Width of the third band of the optical superlattice 2.5 cos 2x − 4 cos 6x

An atom on the infinite line has H = −d²/dx² + V with V = 2.5 cos 2x − 4 cos 6x, of period π, in recoil units. Bound the width of band 3, counting the lowest as 1.

Bounds are rounded outwards (lower ones down, upper ones up). Percentages, and bounds on the width for this V, come from the printed numbers.

V is even, so by Floquet theory gap n lies between the levels aₙ and bₙ that grow out of cos nx and sin nx. Band 3 runs from max(a₂, b₂) to min(a₃, b₃), and bounding all four as below shows that these are a₂ and a₃. Subdividing the period proves V ≥ v = −5.32, against −6.5 from the amplitudes alone.

a₂ is the second level among 1, cos 2x, cos 4x, …, where
V × 1 = 2.5 cos 2x − 4 cos 6x
V cos 2x = 1.25 − 0.75 cos 4x − 2 cos 8x
V cos 4x = −0.75 cos 2x + 1.25 cos 6x − 2 cos 10x
Twice the mean of f(H − E)g, for f and g up to cos 4x, is the matrix

  [−2E, 2.5, 0]
  [2.5, 4 − E, −0.75]
  [0, −0.75, 16 − E]

At E = 4.63 its pivots in Gaussian elimination (exact in sign) are −9.26, 0.0449 and −1.15. As two are negative, min–max gives a₂ < 4.63. On the omitted waves H − E ≥ q² + v − E, where q ≥ 6 is the wave number. So the Schur complement is at least the matrix minus Σ uuᵀ/(q² + v − E), with u each wave's column of couplings. For the lower bound take E = 4.52:

omitted | u | denominator
cos 6x | (−4, 0, 1.25) | 36 − 5.32 − 4.52 = 26.16
cos 8x | (0, −2, 0) | 64 − 5.32 − 4.52 = 54.16
cos 10x | (0, 0, −2) | 100 − 5.32 − 4.52 = 90.16

The entries that change are
(1, 1): −9.04 − 16/26.16 ≈ −9.6516
(1, 3): 0 + 5/26.16 ≈ 0.1911
(2, 2): −0.52 − 4/54.16 ≈ −0.5939
(3, 3): 11.48 − 1.5625/26.16 − 4/90.16 ≈ 11.3759

The pivots become −9.65, 0.0537 and 2.24. As only one is negative, a₂ ≥ 4.52.

a₃ is the second level among cos x, cos 3x, cos 5x, …, where
V cos x = 1.25 cos x + 1.25 cos 3x − 2 cos 5x − 2 cos 7x
V cos 3x = 1.25 cos x − 2 cos 3x + 1.25 cos 5x − 2 cos 9x
V cos 5x = −2 cos x + 1.25 cos 3x + 1.25 cos 7x − 2 cos 11x
Up to cos 5x the matrix is

  [2.25 − E, 1.25, −2]
  [1.25, 7 − E, 1.25]
  [−2, 1.25, 25 − E]

At E = 7.29 its pivots are −5.04, 0.0200 and −9.89. As two are negative, a₃ < 7.29. For the lower bound take E = 7.21:

omitted | u | denominator
cos 7x | (−2, 0, 1.25) | 49 − 5.32 − 7.21 = 36.47
cos 9x | (0, −2, 0) | 81 − 5.32 − 7.21 = 68.47
cos 11x | (0, 0, −2) | 121 − 5.32 − 7.21 = 108.47

The entries that change are
(1, 1): −4.96 − 4/36.47 ≈ −5.0697
(1, 3): −2 + 2.5/36.47 ≈ −1.9315
(2, 2): −0.21 − 4/68.47 ≈ −0.2684
(3, 3): 17.79 − 1.5625/36.47 − 4/108.47 ≈ 17.7103

The pivots become −5.07, 0.0398 and 3.40. As only one is negative, a₃ ≥ 7.21.

So 2.58 ≤ a₃ − a₂ ≤ 2.77. With other numbers of waves in each sector:

waves | a₂ | a₃ | uncertainty/width | time
2 | [4.48, 4.67] | [7.20, 7.31] | 11% | 3 ms
3 | [4.529, 4.627] | [7.216, 7.281] | 6.1% | 5 ms
4 | [4.536, 4.600] | [7.218, 7.273] | 4.4% | 5 ms
5 | [4.54257, 4.54269] | [7.22262, 7.22276] | 0.0097% | 2 ms
6 | [4.542578, 4.542621] | [7.222629, 7.222648] | 0.0023% | 3 ms
7 | [4.542579, 4.542600] | [7.222630, 7.222643] | 0.0013% | 2 ms
8 | [4.54257998, 4.54258000] | [7.22263053, 7.22263056] | 1.9×10⁻⁶% | 7 ms

The width therefore lies in [2.68005053, 2.68005058], about 54% of the free value 9 − 4.

A band's Wannier function is centred on x = 0 if its two edges have the same parity, and on π/2 otherwise (Kohn, Zak). Certified with up to 24 waves, and rounded outwards:

band | bottom | top | centre
1 | a₀ ≥ −0.877 | b₁ ≤ −0.610 | π/2
2 | a₁ ≥ 1.651 | b₂ ≤ 3.110 | π/2
3 | a₂ ≥ 4.542 | a₃ ≤ 7.223 | 0
4 | b₃ ≥ 10.929 | a₄ ≤ 15.922 | π/2
5 | b₄ ≥ 16.696 | a₅ ≤ 25.121 | π/2

Changing one amplitude:

amplitude of cos 6x | width of band 3
4 | [3.22, 3.23]
0 | [4.51, 4.52]
−2 | [3.54, 3.55]
−4 | [2.68, 2.69]
−8 | [1.45, 1.46]
−12 | [0.748, 0.749]